A lower bound from an effective Hamiltonian: 8 electrons in 6 orbitals of performic acid with its O4–H6 bond stretched to 1.15 Å

Performic acid (CH₂O₃, SMILES O=COO, with its heavy atoms numbered from the left), with its O4–H6 bond stretched from 0.99 to 1.15 Å. Bond lengths in Å: O3–O4 1.40. We keep 8 electrons in 6 localized RHF/6-31G* orbitals, and freeze the other 24. Filled in the mean field: 1 = sp(O4), 2 = σ(O3–O4), 3 = σ(O4–H6), 4 = p(O4). Empty: 5 = σ*(O4–H6), 6 = σ*(O3–O4).
H = Σ h_pq E_pq + ½ Σ (pq|rs) (E_pq E_rs − δ_qr E_ps), where E_pq = a†_p↑ a_q↑ + a†_p↓ a_q↓. It is defined by these rounded integrals, in millihartree, with h_pq = h_qp and (pq|rs) = (qp|rs) = (rs|pq). Any others are small, and are set to zero.
h11 = −5372, h22 = −4791, h33 = −5009, h44 = −5041, h55 = −3517, h66 = −4211, h12 = −308, h13 = −347, h15 = 15, h16 = 74, h23 = −219, h25 = 57, h26 = 885, h35 = −966, h36 = 59, h56 = −69
(11|11) = 897, (11|22) = 533, (11|33) = 580, (11|44) = 743, (11|55) = 485, (11|66) = 600, (22|22) = 765, (22|33) = 499, (22|44) = 559, (22|55) = 409, (22|66) = 713, (33|33) = 796, (33|44) = 645, (33|55) = 653, (33|66) = 534, (44|44) = 792, (44|55) = 514, (44|66) = 603, (55|55) = 644, (55|66) = 436, (66|66) = 726
(12|12) = 36, (13|13) = 35, (14|14) = 119, (15|15) = 38, (16|16) = 66, (23|23) = 25, (24|24) = 27, (25|25) = 13, (26|26) = 221, (34|34) = 54, (35|35) = 176, (36|36) = 30, (45|45) = 21, (46|46) = 30, (56|56) = 17
(11|12) = 9, (11|13) = −9, (11|15) = −46, (11|16) = 21, (11|23) = −14, (11|25) = −32, (11|26) = −183, (11|35) = 176, (11|36) = 26, (11|56) = 44, (22|12) = 45, (22|15) = −17, (22|16) = −72, (22|23) = 40, (22|25) = −10, (22|26) = 29, (22|35) = 114, (22|36) = −35, (22|56) = −6, (33|13) = 55, (33|15) = 50, (33|16) = 17, (33|23) = 16, (33|25) = 17, (33|26) = −147, (33|35) = 103, (33|36) = −16, (33|56) = 3, (44|12) = 26, (44|13) = 33, (44|15) = 2, (44|16) = −11, (44|23) = 17, (44|25) = −8, (44|26) = −174, (44|35) = 177, (44|36) = −9, (44|56) = 16, (55|13) = 25, (55|15) = 43, (55|16) = 12, (55|23) = −2, (55|25) = 19, (55|26) = −106, (55|35) = −10, (55|36) = −4, (55|56) = 7, (66|12) = 30, (66|13) = 10, (66|15) = −11, (66|16) = −50, (66|23) = 27, (66|25) = −14, (66|26) = −12, (66|35) = 140, (66|36) = −23, (66|56) = 3
(12|13) = −17, (12|15) = −19, (12|16) = −45, (12|23) = 8, (12|26) = −22, (12|35) = 6, (12|36) = −11, (12|56) = −2, (13|15) = 31, (13|16) = 24, (13|23) = −2, (13|25) = 2, (13|26) = −11, (13|35) = 22, (13|36) = 5, (14|24) = 25, (14|34) = 44, (14|45) = 20, (14|46) = −21, (15|16) = 24, (15|25) = 7, (15|35) = −10, (15|56) = −2, (16|23) = −15, (16|26) = −10, (16|36) = 18, (16|56) = 8, (23|25) = 11, (23|26) = −5, (23|35) = 15, (23|36) = −26, (23|56) = −16, (24|34) = 13, (24|45) = 5, (24|46) = −26, (25|26) = −5, (25|35) = −15, (25|36) = −14, (25|56) = −12, (26|35) = −67, (26|56) = −12, (34|45) = 29, (34|46) = −12, (35|36) = −7, (35|56) = 6, (36|56) = 19, (45|46) = −4

The aim is a lower bound on the lowest singlet level of one symmetry from a small matrix. The search is for the few configurations that have to be treated exactly. The exact low levels and their states were computed first, by diagonalization. No proof relies on them, but they were used to pose the problem, and help to choose the symmetry, where to start, which bounds to try or keep and when to stop. A ket such as |22u20d⟩ is the normalized, spin-adapted configuration with those occupations n1, n2, …, where u and d are single electrons that raise and lower the running spin by ½ (Condon–Shortley phases, creators in orbital order). Numbers are shown rounded, so 0.00 need not be exactly zero, and bounds are rounded outwards. Any number whose inputs aren't all shown comes from unrounded values, and a list of the lowest or largest may stop within a tie.

Setting up
Every term of H conserves the parity of n4. E₁ ≤ E₂ ≤ … are the levels of H on the 65 singlet configurations of 8 electrons with n4 even.
Measure energies from ⟨222200|H|222200⟩ = −23532. The mean field of |222200⟩, F_pq = h_pq + Σ_r n_r [(pq|rr) − ½(pr|rq)], has F11 = −953, F22 = −932, F33 = −879, F44 = −555, F55 = 357, F66 = 342, F12 = −225, F13 = −287, F23 = −153 and F56 = 37, with the rest at most 3 in size.
The lowest diagonal energies:
  |222200⟩ at 0
  ⟨22u20d|H|22u20d⟩ = F66 − F33 − (33|66) + 2(36|36) = 342 + 879 − 534 + 2·30 = 747 (σ(O4–H6) → σ*(O3–O4))
  ⟨u2220d|H|u2220d⟩ = F66 − F11 − (11|66) + 2(16|16) = 342 + 953 − 600 + 2·66 = 827 (sp(O4) → σ*(O3–O4))
  |2220ud⟩ at 871, |u222d0⟩ at 901, |2u22d0⟩ at 906

Round 1
Gershgorin's theorem, with positive weights w, comes from a square (w_g c_f ± w_f c_g)² in the amplitudes of each two coupled configurations. Outside a chosen model space, it puts H above the diagonal matrix G_f = H_ff − R_f/w_f, with R_f = Σ |H_fg| w_g over the others outside. If the model space has m configurations, then by min-max level m + 1 is at least the lowest row G_f.
Take |222200⟩ as the model space. To reach a target t, start at w = 1 and keep raising each weight to the first whole number above R_f/(H_ff − t).
Take the target t = 0.3 H_ff − 500, the best for the fold below of ten that were tried, each raised by bisection as far as limited weights allow. 22 rows fall short, the worst needing 1594/1079 = 1.5 for |u2220d⟩, 1737/1131 = 1.5 for |u222d0⟩ and 2222/1537 = 1.4 for |u2d2ud⟩. The weights settle at 32 for |u222d0⟩; 31 for |u2220d⟩; 30 for |2ud2ud⟩ and |u2d2ud⟩; 29 for |22u20d⟩; 28 for |2u22d0⟩; 4 to 27 for 58 more. For example:
  |u222d0⟩: 901 − (239·28 to |2u22d0⟩ + 242·27 to |22u2d0⟩ + 22170 to 30 others)/32 = −205
Let i and j run over a model space, and on the span of the other configurations let H be at least a diagonal matrix with entries b_f > e. Completing the square in their amplitudes folds them into the effective Hamiltonian M_ij = H_ij − Σ_f H_if H_fj/(b_f − e) (Löwdin's partitioning). As H − e has no more negative eigenvalues than M − e, and M falls as e rises, level k is at least the lesser of e and M's k-th eigenvalue.
Fold into |222200⟩, with b_f = 0.3 H_ff − 500 and e = −331. This e is a round value near the best one, which was found numerically. The largest terms:
  |220220⟩: coupling 176; H_ff = 1652, b_f − e = 327
  |2uu2dd⟩: coupling −92; H_ff = 1754, b_f − e = 357
  |2ud2ud⟩: coupling 81; H_ff = 1398, b_f − e = 250
  |202202⟩: coupling 221; H_ff = 1629, b_f − e = 320
Then:
  M11 = 0 − 221²/320 − 176²/327 − 81²/250 − … = −331.7
So E₁ ≥ −331.7.
A configuration with the coupling v to M's eigenvector costs the bound v²/(b_f − e), against a second-order estimate of v²/(H_ff − e). Moving it into the model space should save about the difference, but moving in a low configuration may instead raise every b_f.
Candidates:
  |22u20d⟩: H_ff = 747, v = 0, cost 0, estimate 0
  |220220⟩: H_ff = 1652, v = 176, cost 95, estimate 16
  |202202⟩: H_ff = 1629, v = 221, cost 153, estimate 25
  |u2220d⟩: H_ff = 827, v = 1.4, cost 0.025, estimate 0.002
Moving in each one, with a new scan of the targets for each:
  |22u20d⟩, with t = 0.2 H_ff − 290: E₁ ≥ −308
  |220220⟩, with t = 0.3 H_ff − 470: E₁ ≥ −282
  |202202⟩, with t = 0.2 H_ff − 320: E₁ ≥ −249
  |u2220d⟩, with t = 0.2 H_ff − 290: E₁ ≥ −308

Round 2
Take |222200⟩ and |202202⟩ as the model space.
Take the target t = 0.2 H_ff − 320. 20 rows fall short, the worst needing 1563/982 = 1.6 for |u2220d⟩, 1737/1041 = 1.7 for |u222d0⟩ and 2222/1506 = 1.5 for |u2d2ud⟩. The weights settle at 38 for |u222d0⟩; 37 for |u2220d⟩; 35 for |22u20d⟩; 33 for |2u22d0⟩, |22u2d0⟩ and |u2d2ud⟩; 32 for |2ud2ud⟩; 4 to 29 for 56 more. For example:
  |u222d0⟩: 901 − (242·33 to |22u2d0⟩ + 239·33 to |2u22d0⟩ + 23542 to 30 others)/38 = −136
Fold into |222200⟩ and |202202⟩, with b_f = 0.2 H_ff − 320 and e = −249. The largest terms:
  |220220⟩: couplings 176, 0; H_ff = 1652, b_f − e = 259
  |2uu2dd⟩: couplings −92, −116; H_ff = 1754, b_f − e = 280
  |2ud202⟩: couplings 0, −197; H_ff = 1502, b_f − e = 229
  |200222⟩: couplings 0, 176; H_ff = 3251, b_f − e = 579
  |ud2202⟩: couplings 14, −283; H_ff = 1525, b_f − e = 234
Then:
  M11 = 0 − 176²/259 − 81²/209 − 92²/280 − … = −222.5
  M22 = 1629 − 283²/234 − 197²/229 − 176²/579 − … = 930.8
  M12 = 221 − 92·116/280 + 14·283/234 − 81·35/209 + … = 171.1
M's lower triangle:
  |222200⟩: −222.55
  |202202⟩: 171.1, 930.8
Its eigenvalues are −247.4 and 955.6. So E₁ ≥ −249.
The eigenvector for E₁ is (0.99, −0.14). Candidates:
  |22u20d⟩: H_ff = 747, v = −1.0, cost 0.013, estimate 0.001
  |220220⟩: H_ff = 1652, v = 174, cost 117, estimate 16
  |2uu2dd⟩: H_ff = 1754, v = −74, cost 20, estimate 2.7
  |2ud2ud⟩: H_ff = 1398, v = 75, cost 27, estimate 3.4
  |u2220d⟩: H_ff = 827, v = −3.1, cost 0.10, estimate 0.009
Moving in each pair, with a new scan of the targets for each:
  |22u20d⟩ and |220220⟩, with t = −90: E₁ ≥ −172
  |22u20d⟩ and |2uu2dd⟩, with t = −100: E₁ ≥ −225
  |22u20d⟩ and |2ud2ud⟩, with t = 0.2 H_ff − 210: E₁ ≥ −202
  |22u20d⟩ and |u2220d⟩, with t = 0.2 H_ff − 250: E₁ ≥ −220
  |220220⟩ and |2uu2dd⟩, with t = 0.2 H_ff − 270: E₁ ≥ −186
  |220220⟩ and |2ud2ud⟩, with t = 0.2 H_ff − 230: E₁ ≥ −159
  |220220⟩ and |u2220d⟩, with t = −90: E₁ ≥ −201
  |2uu2dd⟩ and |2ud2ud⟩, with t = 0.3 H_ff − 400: E₁ ≥ −192
  |2uu2dd⟩ and |u2220d⟩, with t = −90: E₁ ≥ −243
  |2ud2ud⟩ and |u2220d⟩, with t = 0.2 H_ff − 200: E₁ ≥ −223

Round 3
Take |222200⟩, |202202⟩, |220220⟩ and |2ud2ud⟩ as the model space.
Take the target t = 0.2 H_ff − 230. 17 rows fall short, the worst needing 1238/828 = 1.5 for |22u20d⟩, 1557/892 = 1.7 for |u2220d⟩ and 1690/951 = 1.8 for |u222d0⟩. The weights settle at 40 for |u2220d⟩; 37 for |22u20d⟩; 36 for |u222d0⟩; 31 for |2u22d0⟩; 28 for |22u2d0⟩; 27 for |2u220d⟩ and |u2d2ud⟩; 4 to 22 for 54 more. For example:
  |u2220d⟩: 827 − (313·37 to |22u20d⟩ + 175·27 to |2u220d⟩ + 19161 to 31 others)/40 = −60
Fold into |222200⟩, |202202⟩, |220220⟩ and |2ud2ud⟩, with b_f = 0.2 H_ff − 230 and e = −159. The largest terms:
  |22u2d0⟩: couplings 0, 0, −160, −41; H_ff = 935, b_f − e = 116
  |2uu2dd⟩: couplings −92, −116, −116, −307; H_ff = 1754, b_f − e = 280
  |2022ud⟩: couplings −7.1, 66, 0, −227; H_ff = 1771, b_f − e = 283
  |u2d220⟩: couplings 14, 0, −399, 2.8; H_ff = 1743, b_f − e = 278
  |ud22ud⟩: couplings 0, −4, 0, 264; H_ff = 1568, b_f − e = 243
  |ud2202⟩: couplings 14, −283, 0, 0; H_ff = 1525, b_f − e = 234
Then:
  M11 = 0 − 92²/280 − 66²/318 − 30²/121 − … = −71.7
  M22 = 1629 − 283²/234 − 197²/229 − 176²/579 − … = 936.6
  M33 = 1652 − 399²/278 − 160²/116 − 223²/281 − … = 467.2
  M44 = 1398 − 307²/280 − 264²/243 − 227²/283 − … = 149.3
  M34 = 35 − 116·307/280 − 160·41/116 + 223·58/281 + … = −121.5
M's lower triangle:
  |222200⟩: −71.68
  |202202⟩: 184.7, 936.63
  |220220⟩: 163.6, −122.8, 467.2
  |2ud2ud⟩: −38.8, −34.7, −121.5, 149.3
Its eigenvalues are −158.4, 105.9, 546.8 and 987.2. So E₁ ≥ −159.

A trial state for E₁
Let ψ be the normalized lowest state in a trial space of selected configurations, with the mean μ (an upper bound), the residual r = (H − μ)ψ and the variance σ² = |r|². Select |222200⟩, |202202⟩, |220220⟩ and |2ud2ud⟩. Then μ = −50.9 and σ² = 21800. Here ψ = 0.99|222200⟩ − 0.13|202202⟩ − 0.10|220220⟩ − 0.05|2ud2ud⟩.

Result
So E₁ lies in [−159, −50.9], a window of 108.1. Diagonalization gives E₁ = −63.8 and E₂ = 401 (computed).

A second case: 9 electrons in a doublet, with the same Hamiltonian

The aim is a lower bound on the lowest doublet level of one symmetry from a small matrix. The search is for the few configurations that have to be treated exactly. Again the exact levels and states were used to pose the problem, and help to choose the symmetry, where to start, which bounds to try or keep and when to stop.

Setting up
Every term of H conserves the parity of n4. E₁ ≤ E₂ ≤ … are the levels of H on the 45 doublet configurations of 9 electrons with n4 even.
Measure energies from ⟨22220u|H|22220u⟩ = −23190. The mean field of |22220u⟩ has F11 = −386, F22 = −329.5, F33 = −360, F44 = 33, F55 = 784.5, F66 = 705, F12 = −190, F13 = −286, F15 = −18, F16 = −24, F23 = −126, F35 = 130.5 and F56 = 38.5, with the rest at most 11.5 in size.
The lowest diagonal energies:
  |22220u⟩ at 0
  ⟨2222u0|H|2222u0⟩ = F55 − F66 + ½(66|66) − (55|66) + ½(56|56) = 784.5 − 705 + ½·726 − 436 + ½·17 = 15 (σ*(O3–O4) → σ*(O4–H6))
  ⟨22u2ud|H|22u2ud⟩ = F55 − F33 − (33|55) + (36|36) + (56|56) = 784.5 + 360 − 653 + 30 + 17 = 538.5 (σ(O4–H6) → σ*(O4–H6))
  ⟨2u22du|H|2u22du⟩ = F55 − F22 − (22|55) + 2(25|25) = 784.5 + 329.5 − 409 + 2·13 = 731 (σ(O3–O4) → σ*(O4–H6))

Round 1
Take |22220u⟩ as the model space.
Take the target t = 0.2 H_ff − 330, the best for the fold below of ten that were tried, each raised by bisection as far as limited weights allow. 17 rows fall short, the worst needing 883/342 = 2.6 for |2222u0⟩, 1241/939 = 1.3 for |u222du⟩ and 1402/1084 = 1.3 for |2u22ud⟩. The weights settle at 30 for |2222u0⟩; 17 for |2u22ud⟩; 16 for |2u22du⟩; 15 for |22u2ud⟩ and |u222ud⟩; 14 for |u222du⟩; 3 to 12 for 38 more. For example:
  |2222u0⟩: 15 − (221·12 to |2022u2⟩ + 126·17 to |2u22ud⟩ + 5282 to 22 others)/30 = −321
Fold into |22220u⟩, with b_f = 0.2 H_ff − 330 and e = −361. This e is a round value near the best one, which was found numerically. The largest terms:
  |2222u0⟩: coupling 37; H_ff = 15, b_f − e = 34
  |22u2du⟩: coupling 185; H_ff = 843.5, b_f − e = 200
  |22022u⟩: coupling 176; H_ff = 1469, b_f − e = 325
  |2uu2d2⟩: coupling 65; H_ff = 1543.5, b_f − e = 340
Then:
  M11 = 0 − 185²/200 − 176²/325 − 37²/34 − … = −363.7
So E₁ ≥ −363.7.
Candidates:
  |2222u0⟩: H_ff = 15, v = 37, cost 40, estimate 3.6
  |22u2du⟩: H_ff = 843.5, v = 185, cost 171, estimate 28
  |22022u⟩: H_ff = 1469, v = 176, cost 95, estimate 17
  |2u22ud⟩: H_ff = 943, v = 15, cost 0.98, estimate 0.17
Moving in each pair, with a new scan of the targets for each:
  |2222u0⟩ and |22u2du⟩, with t = −200: E₁ ≥ −244
  |2222u0⟩ and |22022u⟩, with t = 0.2 H_ff − 210: E₁ ≥ −268
  |2222u0⟩ and |2u22ud⟩, with t = −30: E₁ ≥ −250
  |22u2du⟩ and |22022u⟩, with t = 0.2 H_ff − 290: E₁ ≥ −296
  |22u2du⟩ and |2u22ud⟩, with t = 0.2 H_ff − 210: E₁ ≥ −251
  |22022u⟩ and |2u22ud⟩, with t = −230: E₁ ≥ −273

Round 2
Take |22220u⟩, |2222u0⟩ and |22u2du⟩ as the model space.
Take the target t = −200. Eight rows fall short, the worst needing 912/738.5 = 1.2 for |22u2ud⟩, 1154/965 = 1.2 for |22u220⟩ and 1174/968.5 = 1.2 for |u222ud⟩. The weights settle at 3 for |22u2ud⟩, |2u22du⟩, |u222du⟩, |22u220⟩, |u222ud⟩ and |2u22ud⟩; 2 for 20 more; 1 elsewhere. For example:
  |22u220⟩: 765 − (227·2 to |u22220⟩ + 142·2 to |2u2220⟩ + 1338 to 24 others)/3 = 73
Fold into |22220u⟩, |2222u0⟩ and |22u2du⟩, with b_f = G_f and e = −244. The largest terms:
  |2u22ud⟩: couplings 15, 126, 0; H_ff = 943, b_f − e = 210
  |2u22du⟩: couplings −11, 56, 98; H_ff = 731, b_f − e = 197
  |2u2202⟩: couplings 9, 12, 83; H_ff = 795, b_f − e = 82
  |2022u2⟩: couplings 5, 221, −3.5; H_ff = 1694, b_f − e = 603
  |u222du⟩: couplings −25, −12, 241; H_ff = 761.5, b_f − e = 325
Then:
  M11 = 0 − 176²/648 − 57²/211 − 23²/51 − … = −107.0
  M22 = 15 − 221²/603 − 126²/210 − 56²/197 − … = −206.4
  M33 = 843.5 − 241²/325 − 83²/82 − 98²/197 − … = 444.4
  M23 = 11.3 − 56·98/197 − 12·83/82 − 25·30.5/81 + … = −30.4
  M13 = 184.6 + 25·241/325 − 9·83/82 + 21·41/113 + … = 217.0
M's lower triangle:
  |22220u⟩: −107.0
  |2222u0⟩: 38.2, −206.4
  |22u2du⟩: 217.0, −30.4, 444.4
Its eigenvalues are −242.1, −146.8 and 519.9. So E₁ ≥ −244.
The eigenvector for E₁ is (−0.57, 0.79, 0.22). Candidates:
  |22u2ud⟩: H_ff = 538.5, v = 19.6, cost 7.5, estimate 0.49
  |2u22ud⟩: H_ff = 943, v = 92, cost 40, estimate 7.1
  |2u22du⟩: H_ff = 731, v = 72, cost 26, estimate 5.3
  |2022u2⟩: H_ff = 1694, v = 172, cost 49, estimate 15
  |u222ud⟩: H_ff = 768.5, v = −3.68, cost 0.093, estimate 0.013
Moving in each pair, with a new scan of the targets for each:
  |22u2ud⟩ and |2u22ud⟩, with t = −70: E₁ ≥ −185
  |22u2ud⟩ and |2u22du⟩, with t = 110: E₁ ≥ −200
  |22u2ud⟩ and |2022u2⟩, with t = −70: E₁ ≥ −194
  |22u2ud⟩ and |u222ud⟩, with t = 0.2 H_ff − 80: E₁ ≥ −221
  |2u22ud⟩ and |2u22du⟩, with t = 0.3 H_ff − 210: E₁ ≥ −200
  |2u22ud⟩ and |2022u2⟩, with t = 40: E₁ ≥ −197
  |2u22ud⟩ and |u222ud⟩, with t = −60: E₁ ≥ −195
  |2u22du⟩ and |2022u2⟩, with t = −10: E₁ ≥ −181
  |2u22du⟩ and |u222ud⟩, with t = 100: E₁ ≥ −210
  |2022u2⟩ and |u222ud⟩, with t = 70: E₁ ≥ −204

Round 3
Take |22220u⟩, |2222u0⟩, |22u2du⟩, |2u22du⟩ and |2022u2⟩ as the model space.
Take the target t = −10. 10 rows fall short, the worst needing 906/548.5 = 1.7 for |22u2ud⟩, 1095/775 = 1.4 for |22u220⟩ and 1139/778.5 = 1.5 for |u222ud⟩. The weights settle at 8 for |22u2ud⟩; 7 for |u222ud⟩; 5 for |22u220⟩, |2u2202⟩, |u22202⟩, |22u202⟩ and |2u22ud⟩; 2 to 4 for 33 more. For example:
  |22u2ud⟩: 538.5 − (279·7 to |u222ud⟩ + 128·5 to |2u22ud⟩ + 1744 to 24 others)/8 = −4
Fold into |22220u⟩, |2222u0⟩, |22u2du⟩, |2u22du⟩ and |2022u2⟩, with b_f = G_f and e = −181. The largest terms:
  |22022u⟩: couplings 176, 7, 25, −21, 0; H_ff = 1469, b_f − e = 550
  |2u22ud⟩: couplings 15, 126, 0, 177, 162; H_ff = 943, b_f − e = 253
  |2uu22d⟩: couplings 0, −65, −10, −16, −82; H_ff = 1692.5, b_f − e = 286
  |2ud2u2⟩: couplings −57, 0, 23, 9.5, −189; H_ff = 1404.5, b_f − e = 465
  |u222du⟩: couplings −25, −12, 241, 204, −16; H_ff = 761.5, b_f − e = 336
  |ud22u2⟩: couplings 0, 14, 13, 27.5, −288; H_ff = 1526.5, b_f − e = 220
Then:
  M11 = 0 − 176²/550 − 65²/409 − 49²/288 − … = −100.8
  M22 = 15 − 126²/253 − 65²/286 − 57²/356 − … = −103.7
  M33 = 843.5 − 241²/336 − 83²/255 − 85²/434 − … = 583.5
  M44 = 731 − 204²/336 − 177²/253 − 59²/240 − … = 441.2
  M34 = 98 − 241·204/336 + 83·25/255 − 34·59/240 + … = −44.9
M's lower triangle:
  |22220u⟩: −100.8
  |2222u0⟩: 37.6, −103.7
  |22u2du⟩: 205.2, 7.9, 583.5
  |2u22du⟩: −3.7, −17.2, −44.9, 441.17
  |2022u2⟩: −23.0, 123.3, 33.8, 50.3, 1084.6
Its eigenvalues are −180.6, −95.2, 428.3, 649.5 and 1102.7. So E₁ ≥ −181.

A trial state for E₁
Select |22220u⟩, |2222u0⟩, |22u2du⟩, |2u22du⟩ and |2022u2⟩. Then μ = −64.499 and σ² = 43500. Here ψ = 0.80|22220u⟩ − 0.57|2222u0⟩ − 0.16|22u2du⟩ + 0.07|2022u2⟩ + 0.06|2u22du⟩.

Result
So E₁ lies in [−181, −64.4], a window of 116.6. Diagonalization gives E₁ = −97.0 and E₂ = −23 (computed).